Proving Temple's hypothesis for ¹A₁, ³A₁ and ³B₂ in two electrons on charges 1/2, 1/2, 1, 1/2 and 1/2 (trigonal bipyramid, R = 3 bohr)

Two electrons move in the continuum around fixed point charges: X(1) and X(2) are the poles of a trigonal bipyramid with every edge R, and X(3), X(4) and X(5) go round its equator, where R = 3. In atomic units Ĥ = h₁ + h₂ + 1/r₁₂, with h = −∇²/2 − (1/2)/r_X(1) − (1/2)/r_X(2) − 1/r_X(3) − (1/2)/r_X(4) − (1/2)/r_X(5). Energies omit the Coulomb energy among the centres, 5·(1/4)/3 + 4·(1/2)/3 + (1/4)/4.899 ≈ 1.134. The point group is C2v, with X(1) at (0, 2.45, −0.29), X(3) at (0, 0, 1.44) and X(4) at (1.50, 0, −1.15) and the others placed by symmetry. In each of the sectors ¹A₁ (totally symmetric), ³A₁ and ³B₂ (transforming like y), the levels are E₀ ≤ E₁ ≤ …, with each multiplet counted once. How much repulsion must a bound on E₁ keep for Temple's inequality to bound E₀?

Bounds are rounded outwards (lower ones and ρ down, upper ones up). Gaps and widths come from the printed numbers, and the gaps are rounded up.

For a normalized ψ of K symmetrized correlated Gaussians, λ = ⟨Ĥ⟩ is an upper bound and r = (Ĥ − λ)ψ is the residual. If λ < ρ ≤ E₁, then (Ĥ − E₀)(Ĥ − ρ) ≥ 0, which gives Temple's E₀ ≥ λ − ‖r‖²/(ρ − λ). Even with half its kinetic energy, h is certified to stay above −1.8. So with T the electrons' kinetic energy and any s > 0, Ĥ + c ≥ (T + s)/2 for c = 3.6 + s/2. Dividing the product by Ĥ + c discounts the residual's short wavelengths, and gives the weighted bound E₀ ≥ λ − μ(ρ + c)/(ρ − λ) for a certified μ ≥ 2⟨r|(T + s)⁻¹|r⟩. Both norms are rounded up far enough to cover the rounding of λ.

The states of h below −0.215 are counted by the eigenvalues above 1 of its Birman–Schwinger kernel. Expanding that in 1425 Sturmians, with a bound on the rest, shows that eigenvalue number 30 is at most 0.947, so there are only 29: 12×a₁ + 7×b₂ + 7×b₁ + 3×a₂. Gaussian orbitals |i⟩ approximate those, and 4×a₁ + 2×b₂ + b₁ + a₂ more, marked °, allow for correlation. Bounds on their residuals prove h ≥ Σ eᵢ|i⟩⟨i| − 0.215(1 − P), where P projects on all 37. These are the main ones used below, with their radius about the centre of charge, their mean inverse distance from each kind of centre (which shows where they sit) and their e:

orbital | √⟨r²⟩ | ⟨1/r_X(1)⟩ | ⟨1/r_X(3)⟩ | ⟨1/r_X(4)⟩ | e
1a₁ | 1.94 | 0.37 | 0.88 | 0.41 | −1.2141
2a₁ | 2.55 | 0.35 | 0.59 | 0.47 | −0.8661
1b₂ | 2.92 | 0.49 | 0.37 | 0.34 | −0.7938
3a₁ | 3.8 | 0.39 | 0.33 | 0.30 | −0.5772
4a₁ | 4.2 | 0.29 | 0.31 | 0.29 | −0.5115
2b₂ | 4.2 | 0.28 | 0.30 | 0.26 | −0.4668
5a₁ | 4.3 | 0.25 | 0.29 | 0.30 | −0.4595
6a₁ | 5.5 | 0.20 | 0.27 | 0.23 | −0.4054
3b₂ | 6.0 | 0.23 | 0.21 | 0.20 | −0.3861
4b₂ | 5.9 | 0.23 | 0.20 | 0.20 | −0.2981
5b₂ | 6.6 | 0.18 | 0.18 | 0.18 | −0.2759
6b₂ | 8.1 | 0.16 | 0.17 | 0.16 | −0.2643
13a₁° | 5.4 | 0.34 | 0.42 | 0.29 | −0.1571

Without repulsion a configuration has its bare energy, the sum of its e. A state with an electron outside P is only known to lie above −1.2141 − 0.215 = −1.4291, a ceiling on every bound from these orbitals. Bazley's projection restores part of the repulsion: by Cauchy–Schwarz, 1/r₁₂ is at least the operator that is (Q r₁₂ Q)⁻¹ on a set Q of configurations and 0 elsewhere, so that replacement lowers every level. A bound is set either by an eigenvalue of the matrix inside Q or by something left outside. Q starts from the lowest two configurations. Each later step adds the lowest one outside if that holds the bound down, and otherwise the one that gains most at that step. The first few give a certificate: with their bare energies D on a diagonal and a rounded matrix M ≥ Q r₁₂ Q, completing squares in D + M⁻¹ − x leaves as many negative ones as there are eigenvalues below x. That is done with the exact M⁻¹ and shown rounded, without terms under 0.0005, and rounding M and x can leave it a little below the table's row for the same configurations. The conclusions use each table's last row, and not these short certificates. Each table also shows how far below λ the two bounds on E₀ fall with that ρ, rounded up.

¹A₁ has 16·17/2 (a₁⊗a₁) + 9·10/2 (b₂⊗b₂) + 8·9/2 (b₁⊗b₁) + 4·5/2 (a₂⊗a₂) = 227 configurations. With K = 128 (60 s), λ = −1.9561120, ‖r‖² = 0.00806, s = 1, c = 4.1 and μ = 1.12×10⁻⁵.

added to Q | its bare energy | ρ set by | ρ | ρ − λ | Temple gap | weighted gap
nothing |  | 1a₁ 2a₁ | −2.081 | −0.1248880 | no bound | no bound
(1a₁)² | −1.2141 − 1.2141 = −2.4282 | Q's matrix | −1.995 | −0.0388880 | no bound | no bound
1a₁ 2a₁ | −1.2141 − 0.8661 = −2.0802 | 1a₁ 3a₁ | −1.792 | 0.1641120 | 0.0492 | 0.0001576
1a₁ 3a₁ | −1.2141 − 0.5772 = −1.7913 | (2a₁)² | −1.733 | 0.2231120 | 0.0362 | 0.0001189
(2a₁)² | −0.8661 − 0.8661 = −1.7322 | 1a₁ 4a₁ | −1.726 | 0.2301120 | 0.0351 | 0.0001156
1a₁ 4a₁ | −1.2141 − 0.5115 = −1.7256 | 1a₁ 5a₁ | −1.674 | 0.2821120 | 0.0286 | 0.0000964
1a₁ 5a₁ | −1.2141 − 0.4595 = −1.6736 | Q's matrix | −1.664 | 0.2921120 | 0.0276 | 0.0000934
all 227 |  | Q's matrix | −1.640 | 0.3161120 | 0.0255 | 0.0000872

In this order it takes two configurations to lift ρ above λ. For the first three, with x = −1.667:

rows of M | rows of M⁻¹, to four decimals | diagonal of D + M⁻¹ − x
2.32  −0.45  −0.45 | 0.4557  0.0766  0.0506 | −0.3055
−0.45  2.61  0.10 | 0.0766  0.3964  −0.0013 | −0.0168
−0.45  0.10  3.90 | 0.0506  −0.0013  0.2623 | 0.1380

The quadratic form is about −0.305(v₁ − 0.251v₂ − 0.166v₃)² + 0.146(v₃ + 0.078v₂)² + 0.0015v₂². Outside Q nothing is below (2a₁)² at −1.7322, so E₁ ≥ −1.7322.

³A₁ has 16·15/2 (a₁⊗a₁) + 9·8/2 (b₂⊗b₂) + 8·7/2 (b₁⊗b₁) + 4·3/2 (a₂⊗a₂) = 190 configurations. With K = 128 (63 s), λ = −1.767233, ‖r‖² = 0.0137, s = 1, c = 4.1 and μ = 1.54×10⁻⁵.

added to Q | its bare energy | ρ set by | ρ | ρ − λ | Temple gap | weighted gap
nothing |  | 1a₁ 3a₁ | −1.792 | −0.024767 | no bound | no bound
1a₁ 2a₁ | −1.2141 − 0.8661 = −2.0802 | Q's matrix | −1.789 | −0.021767 | no bound | no bound
1a₁ 3a₁ | −1.2141 − 0.5772 = −1.7913 | 1a₁ 4a₁ | −1.726 | 0.041233 | 0.333 | 0.000887
1a₁ 4a₁ | −1.2141 − 0.5115 = −1.7256 | 1a₁ 5a₁ | −1.674 | 0.093233 | 0.147 | 0.000401
1a₁ 5a₁ | −1.2141 − 0.4595 = −1.6736 | 1a₁ 6a₁ | −1.620 | 0.147233 | 0.0931 | 0.000260
1a₁ 6a₁ | −1.2141 − 0.4054 = −1.6195 | Q's matrix | −1.543 | 0.224233 | 0.0611 | 0.000176
1a₁ 13a₁° | −1.2141 − 0.1571 = −1.3712 | Q's matrix | −1.542 | 0.225233 | 0.0609 | 0.000175
all 190 |  | Q's matrix | −1.534 | 0.233233 | 0.0588 | 0.000170

In this order it takes two configurations to lift ρ above λ. For the first three, with x = −1.544:

rows of M | rows of M⁻¹, to four decimals | diagonal of D + M⁻¹ − x
3.44  −0.05  −0.25 | 0.2920  0.0029  0.0168 | −0.2442
−0.05  4.01  0.17 | 0.0029  0.2498  −0.0097 | 0.0025
−0.25  0.17  4.32 | 0.0168  −0.0097  0.2328 | 0.0512

The quadratic form is about −0.244(v₁ − 0.012v₂ − 0.069v₃)² + 0.0524(v₃ − 0.181v₂)² + 0.0008v₂². Outside Q nothing is below 1a₁ 5a₁ at −1.6736, so E₁ ≥ −1.6736.

³B₂ has 16·9 (a₁⊗b₂) + 8·4 (b₁⊗a₂) = 176 configurations. With K = 128 (58 s), λ = −1.708236, ‖r‖² = 0.00925, s = 1, c = 4.1 and μ = 1.28×10⁻⁵.

added to Q | its bare energy | ρ set by | ρ | ρ − λ | Temple gap | weighted gap
nothing |  | 1a₁ 2b₂ | −1.681 | 0.027236 | 0.340 | 0.001137
1a₁ 1b₂ | −1.2141 − 0.7938 = −2.0079 | 1a₁ 2b₂ | −1.681 | 0.027236 | 0.340 | 0.001137
1a₁ 2b₂ | −1.2141 − 0.4668 = −1.6809 | 2a₁ 1b₂ | −1.660 | 0.048236 | 0.192 | 0.000648
2a₁ 1b₂ | −0.8661 − 0.7938 = −1.6599 | 1a₁ 3b₂ | −1.601 | 0.107236 | 0.0863 | 0.000299
1a₁ 3b₂ | −1.2141 − 0.3861 = −1.6002 | 1a₁ 4b₂ | −1.513 | 0.195236 | 0.0474 | 0.000170
1a₁ 4b₂ | −1.2141 − 0.2981 = −1.5122 | 1a₁ 5b₂ | −1.490 | 0.218236 | 0.0424 | 0.000154
1a₁ 5b₂ | −1.2141 − 0.2759 = −1.4900 | 1a₁ 6b₂ | −1.479 | 0.229236 | 0.0404 | 0.000147
all 176 |  | Q's matrix | −1.446 | 0.262236 | 0.0353 | 0.000130

Dropping the repulsion already gives ρ > λ. For the first three, with x = −1.449:

rows of M | rows of M⁻¹, to four decimals | diagonal of D + M⁻¹ − x
3.58  −0.21  −0.19 | 0.2809  0.0141  0.0144 | −0.2780
−0.21  4.30  −0.10 | 0.0141  0.2334  0.0068 | 0.0015
−0.19  −0.10  3.80 | 0.0144  0.0068  0.2641 | 0.0532

The quadratic form is about −0.278(v₁ − 0.051v₂ − 0.052v₃)² + 0.0539(v₃ + 0.140v₂)² + 0.0012v₂². Outside Q nothing is below 1a₁ 3b₂ at −1.6002, so E₁ ≥ −1.6002.

Below, E₀ is enclosed by λ and the smallest gap. Separate Ritz calculations bound E₁ from above. The width of E₀'s enclosure is given relative to the ionization energy (the ion's ground energy, from a separate trial function, less this level's upper bound: −1.214 + 1.956 = 0.742 for ¹A₁, −1.214 + 1.767 = 0.553 for ³A₁, −1.214 + 1.708 = 0.494 for ³B₂).

sector | leading configurations of E₀ → E₁ (uncertified) | E₀ | width | E₁ | E₁ − E₀
¹A₁ | (1a₁)² (85%) → 1a₁ 2a₁ (71%) | [−1.9561992, −1.9561120] | 0.012% | [−1.64, −1.624] | [0.316, 0.333]
³A₁ | 1a₁ 2a₁ (96%) → 1a₁ 3a₁ (87%) | [−1.767403, −1.767233] | 0.031% | [−1.534, −1.529] | [0.233, 0.239]
³B₂ | 1a₁ 1b₂ (96%) → 1a₁ 2b₂ (78%) | [−1.708366, −1.708236] | 0.026% | [−1.446, −1.441] | [0.262, 0.268]

The second Ritz value of ψ's Gaussians, −1.610 in ¹A₁, −1.519 in ³A₁ and −1.409 in ³B₂, is above E₁ and would be a false ρ. The lowest triplet is ³A₁, as the same methods give ³B₂ ≥ −1.708366, ³B₁ ≥ −1.6605 and ³A₂ ≥ −1.4387.